¹⁸⁹Pb in the i13/2–p3/2–f5/2–p1/2 shell model with a contact force, spin 5/2

¹⁸⁹Pb is modelled as seven neutrons outside an inert ¹⁸²Pb core, in the finite basis of the orbits 0i13/2, 2p3/2, 1f5/2 and 2p1/2 at ε = 0, 0.7, 1 and 1.6 MeV. They interact only through the contact force −C b³ δ(r₁ − r₂), for oscillator orbitals of length b, with C = 60 MeV. Bound E, the lowest of the 1,723 levels with spin I = 5/2 and either parity.

Bounds are rounded outwards (lower ones down, upper ones up). Gaps come from the printed numbers.

Some diagonal elements of the interaction V, in MeV:
i13/2–i13/2, J = 0, 2, 4, 6, 8, 10, 12: −2.82, −0.69, −0.38, −0.24, −0.17, −0.11, −0.07
i13/2–p3/2, J = 5…8: −0.36, 0, −0.12, 0
i13/2–f5/2, J = 4…9: 0, −0.07, 0, −0.15, 0, −0.38
p3/2–p3/2, J = 0, 2: −1.74, −0.35
p3/2–f5/2, J = 1…4: 0, −0.11, 0, −0.37
f5/2–f5/2, J = 0, 2, 4: −1.55, −0.36, −0.15
Between J = 0 pairs in i13/2, p3/2, f5/2, p1/2, V ≈ [−2.82, −0.76, −1.11, −0.54; −0.76, −1.74, −0.79, −1.23; −1.11, −0.79, −1.55, −0.56; −0.54, −1.23, −0.56, −0.87].

Average over all determinants of (i13/2)⁷. Pair counts times means of the unrounded V are 21·(−0.2168) for i13/2–i13/2. With Σε = 0, this centroid, taken without regard to spin, is −4.55.

H is the sum over 21 pairs of V + (ε₁ + ε₂)/6, whose lowest eigenvalues are at least −4.240 (J = 0⁺), −1.583 (J = 0⁺), −1.238 (J = 2⁺) and −0.526 (J = 4⁺). So E ≥ 21·(−4.240) ≥ −89.04. By Sasaki's bound one pair state holds at most (7 − 1)/2 = 3 pairs, so filling the multiplets gives E ≥ 3·(−4.240) + 3·(−1.583) + 15·(−1.238) ≥ −36.04.

Minimizing ⟨H⟩ over two-body density matrices that obey necessary conditions gives a lower bound. Coupled to good angular momentum, the matrix has 67 entries, with ⟨I²⟩ = 35/4 (which fixes the spin only on average). D, Q and G require ⟨O†O⟩ ≥ 0 for O = aa, a†a† and a†a, and T1 and T2 require ⟨O†O + OO†⟩ ≥ 0 for a†a†a† and a†a†a, in blocks labelled by the rank and parity of O. Where a row's optimum clearly violates a block not yet imposed, one is named.
conditions | blocks, largest size | E ≥ | gap | violated eigenvalue | time
D | 15, 6 | −64.47 | 968% | G(1⁺): −3.1 | 20 ms
DQ | 30, 6 | −64.05 | 961% | G(1⁺): −2.5 | 30 ms
DG | 35, 9 | −12.68 | 45% | T2(11/2⁺): −0.030 | 50 ms
DQG | 50, 9 | −12.68 | 45% | T2(11/2⁺): −0.030 | 60 ms
+T1 | 80, 16 | −12.68 | 45% | T2(11/2⁺): −0.030 | 0.1 s
+T2 | 115, 50 | −12.59 | 43% | – | 1 s
From above, diagonalization in the better parity sector (16,862 states, 0.4 s) gives −10.16. So −12.59 ≤ E ≤ −10.16 MeV, with the lower bound from the +T2 row, whose own certificate isn't printed. Gaps to that upper bound are shares of 5.61 MeV, the trial state's gain below the centroid.

In the trial state, the DQG certificate's squares make up its gap of 2.52 MeV (G 97%, D 3%). Of its 20 G blocks, these matter most. Listed, from unrounded values, are the lowest eigenvalue at the DQ optimum, the MeV lost if the block is dropped, its squares' value in the trial state, and the main transitions in its leading square.
block | eigenvalue | loss | value | transitions
(1⁺) | −2.50 | 3.8 | 0.67 | 29% f5/2→f5/2, 23% p3/2→p3/2, 17% p1/2→p1/2
(9⁺) | −0.23 | 0.52 | 0.001 | 100% i13/2→i13/2
(3⁺) | −2.50 | 0.35 | 0.52 | 74% i13/2→i13/2, 12% p3/2→p3/2, 9% f5/2→p3/2
(5⁺) | −1.29 | 0.058 | 0.004 | 100% i13/2→i13/2
(4⁻) | −0.57 | 0.027 | 0.46 | 74% f5/2→i13/2, 26% i13/2→f5/2
(7⁺) | −0.30 | 0.011 | 0.001 | 100% i13/2→i13/2
(6⁻) | −0.77 | 0.0099 | 0.24 | 31% p1/2→i13/2, 31% f5/2→i13/2, 12% p3/2→i13/2
(5⁻) | −0.77 | 0.0050 | 0.19 | 35% p3/2→i13/2, 34% f5/2→i13/2, 21% i13/2→p3/2

The orbits' occupations (uncertified), and the number of pairs in the fullest J = 0 state:
optimum | i13/2 | p3/2 | f5/2 | p1/2 | pairs
DQ | 2.46 | 2.00 | 1.54 | 1.00 | 16.41
DQG | 5.13 | 0.85 | 0.79 | 0.24 | 2.70
+T1 | 5.13 | 0.85 | 0.79 | 0.24 | 2.70
+T2 | 5.06 | 0.88 | 0.81 | 0.25 | 2.70
diagonalization | 4.58 | 0.76 | 1.45 | 0.21 | 2.36

The lowest level of each of these spins, with the same H, has these two lower bounds and upper bound:
I | DQG | +T2 | E ≤
1/2 | −12.73 | −12.68 | −9.61
3/2 | −12.71 | −12.65 | −10.25
5/2 | −12.68 | −12.59 | −10.16
7/2 | −12.63 | −12.50 | −7.86
9/2 | −12.57 | −12.38 | −8.17
11/2 | −12.50 | −12.23 | −8.40
13/2 | −12.41 | −12.05 | −10.77
These figures can't order I = 1/2, 3/2, 5/2, 7/2, 9/2 or 11/2 against I = 13/2.